A particle in a wavy disc with the harmonics 2 and 4

A hard wall follows (0.8ρ cos t, ρ sin t), with ρ = 1 − 0.1 cos 2t − 0.1 cos 4t. Bound the lowest eigenvalue λ of the continuum −∇² inside.

Bounds, including those on the sums u and v, are rounded outwards (lower ones down, upper ones up). Percentages come from the printed bounds.

The area is 0.808π, so Faber–Krahn gives λ ≥ 7.157. In polar coordinates, these two sums solve −∇²ψ = k²ψ exactly, for k = 2.77 and 2.94:

u = J₀(2.77r) − 0.78 J₂(2.77r) cos 2θ − 1.9 J₄(2.77r) cos 4θ − 4.6 J₆(2.77r) cos 6θ
v = J₀(2.94r) − 0.78 J₂(2.94r) cos 2θ − 1.5 J₄(2.94r) cos 4θ − 3.8 J₆(2.94r) cos 6θ

Along the part of the wall that symmetry doesn't repeat, with each term rounded to four decimals and left out if that gives zero:

t | r, θ | u on the wall | v on the wall
0° | 0.640, 0.0° | 0.3558 − 0.2337 − 0.0417 − 0.0028 = 0.0776 | 0.2925 − 0.2540 − 0.0409 − 0.0032 = −0.0056
7.5° | 0.657, 9.3° | 0.3291 − 0.2295 − 0.0364 − 0.0018 = 0.0614 | 0.2642 − 0.2490 − 0.0357 − 0.0021 = −0.0226
15° | 0.704, 18.5° | 0.2534 − 0.2125 − 0.0162 + 0.0017 = 0.0264 | 0.1845 − 0.2291 − 0.0158 + 0.0020 = −0.0584
22.5° | 0.773, 27.4° | 0.1426 − 0.1726 + 0.0275 + 0.0079 = 0.0054 | 0.0697 − 0.1842 + 0.0268 + 0.0091 = −0.0786
30° | 0.854, 35.8° | 0.0200 − 0.1046 + 0.0934 + 0.0117 = 0.0205 | −0.0543 − 0.1100 + 0.0901 + 0.0135 = −0.0607
37.5° | 0.933, 43.8° | −0.0892 − 0.0149 + 0.1559 + 0.0029 = 0.0547 | −0.1610 − 0.0154 + 0.1493 + 0.0033 = −0.0238
45° | 0.996, 51.3° | −0.1680 + 0.0813 + 0.1748 − 0.0206 = 0.0675 | −0.2349 + 0.0829 + 0.1663 − 0.0235 = −0.0092
52.5° | 1.036, 58.5° | −0.2124 + 0.1701 + 0.1291 − 0.0407 = 0.0461 | −0.2748 + 0.1717 + 0.1222 − 0.0462 = −0.0271
60° | 1.049, 65.2° | −0.2268 + 0.2445 + 0.0363 − 0.0378 = 0.0162 | −0.2875 + 0.2460 + 0.0343 − 0.0429 = −0.0501
67.5° | 1.042, 71.7° | −0.2193 + 0.3020 − 0.0639 − 0.0146 = 0.0042 | −0.2809 + 0.3044 − 0.0605 − 0.0166 = −0.0536
75° | 1.024, 77.9° | −0.1998 + 0.3415 − 0.1402 + 0.0116 = 0.0131 | −0.2636 + 0.3459 − 0.1329 + 0.0132 = −0.0374
82.5° | 1.007, 84.0° | −0.1805 + 0.3638 − 0.1828 + 0.0286 = 0.0291 | −0.2463 + 0.3702 − 0.1737 + 0.0326 = −0.0172
90° | 1.000, 90.0° | −0.1726 + 0.3709 − 0.1959 + 0.0341 = 0.0365 | −0.2390 + 0.3781 − 0.1862 + 0.0389 = −0.0082

A fine grid with a bound on the second derivative proves u ≥ 0.0041 and v ≤ −0.0055 on the whole wall. As v(0) = 1, a nodal domain of v lies inside, so λ ≤ 2.94² = 8.6436. If u were negative somewhere inside, that nodal domain would have the level 2.77², and so by Faber–Krahn an area of at least 0.7537π. For r ≤ 0.25, |Jₘ(x)| ≤ (x/2)ᵐ/m! gives u ≥ J₀(0.6925) − 0.048 > 0. The remaining area 0.7455π is too small. So u is positive, and by Barta λ ≥ 2.77² = 7.6729. Linear programs for the coefficients, which must leave a margin for the gaps in the grid, give:

highest order | lower | upper | gap/upper | time
0 | 5.2 | 14.2 | 63% | 0.2 s
2 | 6.49 | 9.83 | 34% | 0.4 s
4 | 7.65 | 8.64 | 11% | 0.4 s
8 | 7.93 | 8.32 | 4.7% | 0.5 s
14 | 8.05 | 8.20 | 1.8% | 0.7 s
22 | 8.098 | 8.149 | 0.63% | 0.8 s
34 | 8.100 | 8.146 | 0.56% | 1.1 s

The best lower bound, 8.100, beats Faber–Krahn by 13%.